Building a superpotential for a spiked oscillator, one function at a time

In the continuum in three dimensions, H = −∇² + V(r) (ħ = 1, mass ½), with V(r) = r² + 100/r⁶. Bound the lowest level E with ℓ = 0 and with ℓ = 1 by factorizing H. Errors are relative to the kinetic energy.

Bounds are rounded outwards (lower ones down, upper ones up). Errors come from the printed numbers, unless stated otherwise.

For ℓ = 0 and any φ(r), let A = d/dr − 1/r + φ. On reduced radial functions H = A†A + L, where L = V + φ′ + 2φ/r − φ², so E ≥ inf L (Barta), as A†A ≥ 0. If the solution of Au = 0 has a finite norm and energy, it gives the upper bound ⟨L⟩. Maximizing inf L is a convex problem. Of 35 candidate terms, each step adds the one that does best and can be rounded and proved in interval arithmetic, with near ties going to the shorter formula. A few of the others, picked by rank, are compared with it, using unrounded and uncertified optima. The tables give each step's bounds, L at a few radii, and the time to round and prove the lower bound. Errors are measured from the middle of the node count's interval.

1. Alone, r e^(−r²) leaves an error of 133%. Using r instead would make it 1.2 times as large, and using r/√(100 + r²) instead would make it 1.2 times as large. With φ = −16r e^(−r²), L = 100/r⁶ + r² − 48e^(−r²) + 32r²e^(−r²) − 256r²e^(−2r²) ≥ 6.48, tightest at r ≈ 2.2.
2. Adding r removes 43% of the error. That gain would be 98% as large with r/√(100 + r²), 70% with a constant and 28% with 1/r³. With φ = −19r e^(−r²) + 0.4r, L = 100/r⁶ + 1.2 + 0.84r² − 57e^(−r²) + 53.2r²e^(−r²) − 361r²e^(−2r²) ≥ 7.32, tightest at r ≈ 2.4.
3. Adding 1/r² removes 95% of the error. That gain would be 95% as large with e^(−2r), 57% with 1/r³ and 25% with r e^(−0.04r²). With φ = −1.4r e^(−r²) + 0.91r − 7.76/r², L = 100/r⁶ − 60.2176/r⁴ + 14.1232/r + 2.73 + 0.1719r² − 21.728e^(−r²)/r − 4.2e^(−r²) + 5.348r²e^(−r²) − 1.96r²e^(−2r²) ≥ 8.356, tightest at r ≈ 2.7.
4. Adding e^(−r) removes 80% of the error. That gain would be 72% as large with 1/r³. With φ = 0.7r e^(−r²) + 0.983r − 14.4/r² + 10.408e^(−r), φ′ = 0.7(1 − 2r²)e^(−r²) + 0.983 + 28.8/r³ − 10.408e^(−r) and L ≥ 8.402, tightest at r ≈ 1.7 and 2.4.
5. Adding r e^(−0.01r²) removes 77% of the error. That gain would be 99.7% as large with r/√(100 + r²). With φ = 1.4r e^(−r²) + 0.93r − 15.92/r² + 12.631e^(−r) + 0.0813r e^(−0.01r²), φ′ = 1.4(1 − 2r²)e^(−r²) + 0.93 + 31.84/r³ − 12.631e^(−r) + 0.001626(50 − r²)e^(−0.01r²) and L ≥ 8.4107, tightest at r ≈ 1.4, 1.9 and 2.7.

A validated node count gives 8.4133582 < E < 8.4133583, with a kinetic energy near 1.45.
step | lower | error | upper | error | L(1) | L(1.9) | L(2.3) | L(2.8) | L(4) | time
1 | 6.48 | 133% | u ∉ L² | – | 60.47 | 6.89 | 6.54 | 8.13 | 16.02 | 8 ms
2 | 7.32 | 75% | ∞ | – | 51.79 | 9.06 | 7.40 | 8.13 | 14.66 | 10 ms
3 | 8.356 | 4.0% | 8.4210 | 0.53% | 48.97 | 8.383 | 8.377 | 8.361 | 8.800 | 30 ms
4 | 8.402 | 0.78% | 8.41360 | 0.017% | 20.98 | 8.407 | 8.403 | 8.412 | 8.493 | 50 ms
5 | 8.4107 | 0.18% | 8.413383 | 0.0017% | 14.172 | 8.4109 | 8.4125 | 8.4114 | 8.4291 | 90 ms

Refitting without one term multiplies the final unrounded error by 8.7 (r e^(−r²)), 9.9 (r), 41 (1/r²), 21 (e^(−r)) and 4.3 (r e^(−0.01r²)). At step 5 the dual optimum (uncertified), the lowest-energy distribution that these terms can't rule out, puts probabilities 0.032, 0.426, 0.538 and 0.004 at r ≈ 1.40, 1.93, 2.67 and 4.84. Its ⟨r⟩ ≈ 2.32 and ⟨V⟩ ≈ 6.98 compare with the true 2.32 and 6.97.

For ℓ = 1, L = V + φ′ + 4φ/r − φ².

1. Alone, r leaves an error of 102%. Using r/√(100 + r²) instead would make it about the same, and using r/(100 + r²) instead would make it about the same. With φ = 0.5r, L = 100/r⁶ + 2.5 + 0.75r² ≥ 6.97, tightest at r ≈ 2.1.
2. Adding 1/r² removes 92% of the error. That gain would be 99.5% as large with r e^(−2r). With φ = 0.964r − 6.4/r², L = 100/r⁶ − 40.96/r⁴ − 12.8/r³ + 12.3392/r + 4.82 + 0.070704r² ≥ 8.67, tightest at r ≈ 2.0. Here u = r² exp(−6.4/r − 0.482r²).
3. Adding 1/r³ removes 79% of the error. That gain would be 83% as large with r e^(−r²). With φ = 0.91r − 3.6/r² − 5.49/r³, L = 69.8599/r⁶ − 39.528/r⁵ − 18.45/r⁴ − 7.2/r³ + 9.9918/r² + 6.552/r + 4.55 + 0.1719r² ≥ 8.79, tightest at r ≈ 2.6.

A validated node count gives 8.821318 < E < 8.821319, with a kinetic energy near 1.82.
step | lower | error | upper | error | L(1) | L(1.9) | L(2.3) | L(2.8) | L(4) | time
1 | 6.97 | 102% | ∞ | – | 103.25 | 7.33 | 7.14 | 8.59 | 14.52 | 3 ms
2 | 8.67 | 8.3% | 8.860 | 2.1% | 63.47 | 8.69 | 8.72 | 8.74 | 8.70 | 10 ms
3 | 8.79 | 1.7% | 8.82213 | 0.045% | 25.95 | 8.810 | 8.804 | 8.799 | 9.357 | 20 ms

At step 3 the dual optimum (uncertified), the lowest-energy distribution that these terms can't rule out, puts probabilities 0.27 and 0.73 at r ≈ 1.72 and 2.59. Its ⟨r⟩ ≈ 2.36 and ⟨V⟩ ≈ 6.98 compare with the true 2.35 and 7.00.

These factorizations alone put the excitation energy between 0.376 and 0.412.